Anticommuting sets for a multi-spin Ising model in a transverse field on an infinite two-leg ladder

Each site has a spin ½ with Pauli matrices X, Y, Z, and a string is a product of these. H is the sum of h over all shifts of the site numbers by multiples of 2. Enclose the ground-state energy per cell, e₀, for
  (a) h = −Z₁Z₂Z₃Z₄ − X₁ − X₂
  (b) h = −2Z₁Z₂Z₃Z₄ − X₁ − X₂

Bounds are rounded outwards (lower ones down, upper ones up). Percentages come from the rounded numbers as printed.

(a) Giving each term its own lowest eigenvalue, e₀ ≥ −3. After averaging the state over shifts, a string and its shifts have the same mean. These terms anticommute:
  Z₁Z₂Z₃Z₄ with X₁, X₂, X₃, X₄
A sum Σ aP of mutually anticommuting strings squares to Σ a², so it is at least −√(Σ a²). Splitting the terms into such groups,
  −X₂ − Z₁Z₂Z₃Z₄ ≥ −√(1 + 1) = −√2
  −X₁ ≥ −1
and e₀ ≥ −1 − √2 ≥ −2.4143.

Putting a = ⟨P⟩ gives Σ⟨P⟩² ≤ 1 on any such set. These inequalities can be added with weights, even where the sets overlap. The weighted sets
  1 × {Z₁Z₂Z₃Z₄, X₁}
  1 × {Z₁Z₂Z₃Z₄, X₂}
add up to 2⟨Z₁Z₂Z₃Z₄⟩² + ⟨X₁⟩² + ⟨X₂⟩² ≤ 2. By Cauchy–Schwarz, with each squared coupling divided by its coefficient in that sum,
  ⟨h⟩² ≤ 2·(1/2 + 1 + 1) = 5,
so e₀ ≥ −√5 ≥ −2.2361.

For an upper bound, start from the state with X₁ = X₂ = X₃ = X₄ = 1, repeated every four sites. With c = cos θ and s = sin θ, U = exp(iθG/2) has U†PU = cP + i·sPG if P anticommutes with G. Apply U, with all its repeats, in turn for
  G = Y₁Z₂Z₃Z₄, c₁ = 40/41, s₁ = 9/41
  G = Z₃Z₄Z₅Y₆, c₂ = 40/41, s₂ = 9/41
Only products of the fixed strings have nonzero means in the starting state, so ⟨Z₁Z₂Z₃Z₄⟩ = s₁c₂ = 360/1681, ⟨X₁⟩ = ⟨X₂⟩ = ⟨X₃⟩ = ⟨X₄⟩ = c₁c₂ = 1600/1681, ⟨Z₃Z₄Z₅Z₆⟩ = c₁s₂ = 360/1681. The terms of h and of its shift by 2 give e₀ ≤ [−360/1681 − 1600/1681 − 1600/1681 − 360/1681 − 1600/1681 − 1600/1681]/2 = −3560/1681 ≤ −2.1177.

Hence −2.2361 ≤ e₀ ≤ −2.1177, a gap of 5.6% of the trial energy's depth below the spectrum's mean (at 0). A ring of 12 sites gives −2.128 (uncertified).

(b) Term by term, e₀ ≥ −4. Grouping the terms,
  −X₂ − 2Z₁Z₂Z₃Z₄ ≥ −√(1 + 4) = −√5
  −X₁ ≥ −1
and e₀ ≥ −1 − √5 ≥ −3.2361.

The weighted sets
  1 × {Z₁Z₂Z₃Z₄, X₁}
  1 × {Z₁Z₂Z₃Z₄, X₂}
add up to 2⟨Z₁Z₂Z₃Z₄⟩² + ⟨X₁⟩² + ⟨X₂⟩² ≤ 2. By Cauchy–Schwarz,
  ⟨h⟩² ≤ 2·(4/2 + 1 + 1) = 8,
so e₀ ≥ −2√2 ≥ −2.8285.

For an upper bound, take the state (unnormalized, with Z = 1 on ↑), repeated every two sites:
  4|↑↑⟩ + |↑↓⟩ + |↓↑⟩ + 4|↓↓⟩ on sites 1 and 2, with ⟨X₁⟩ = ⟨X₂⟩ = 8/17, ⟨Z₁Z₂⟩ = 15/17
A term's mean is the product of its parts' means in the blocks. This gives ⟨h⟩ = −2·(15/17)·(15/17) − 8/17 − 8/17 = −722/289 ≤ −2.4982.

Hence −2.8285 ≤ e₀ ≤ −2.4982, a gap of 13% of the trial energy's depth below the spectrum's mean (at 0). A ring of 12 sites gives −2.576.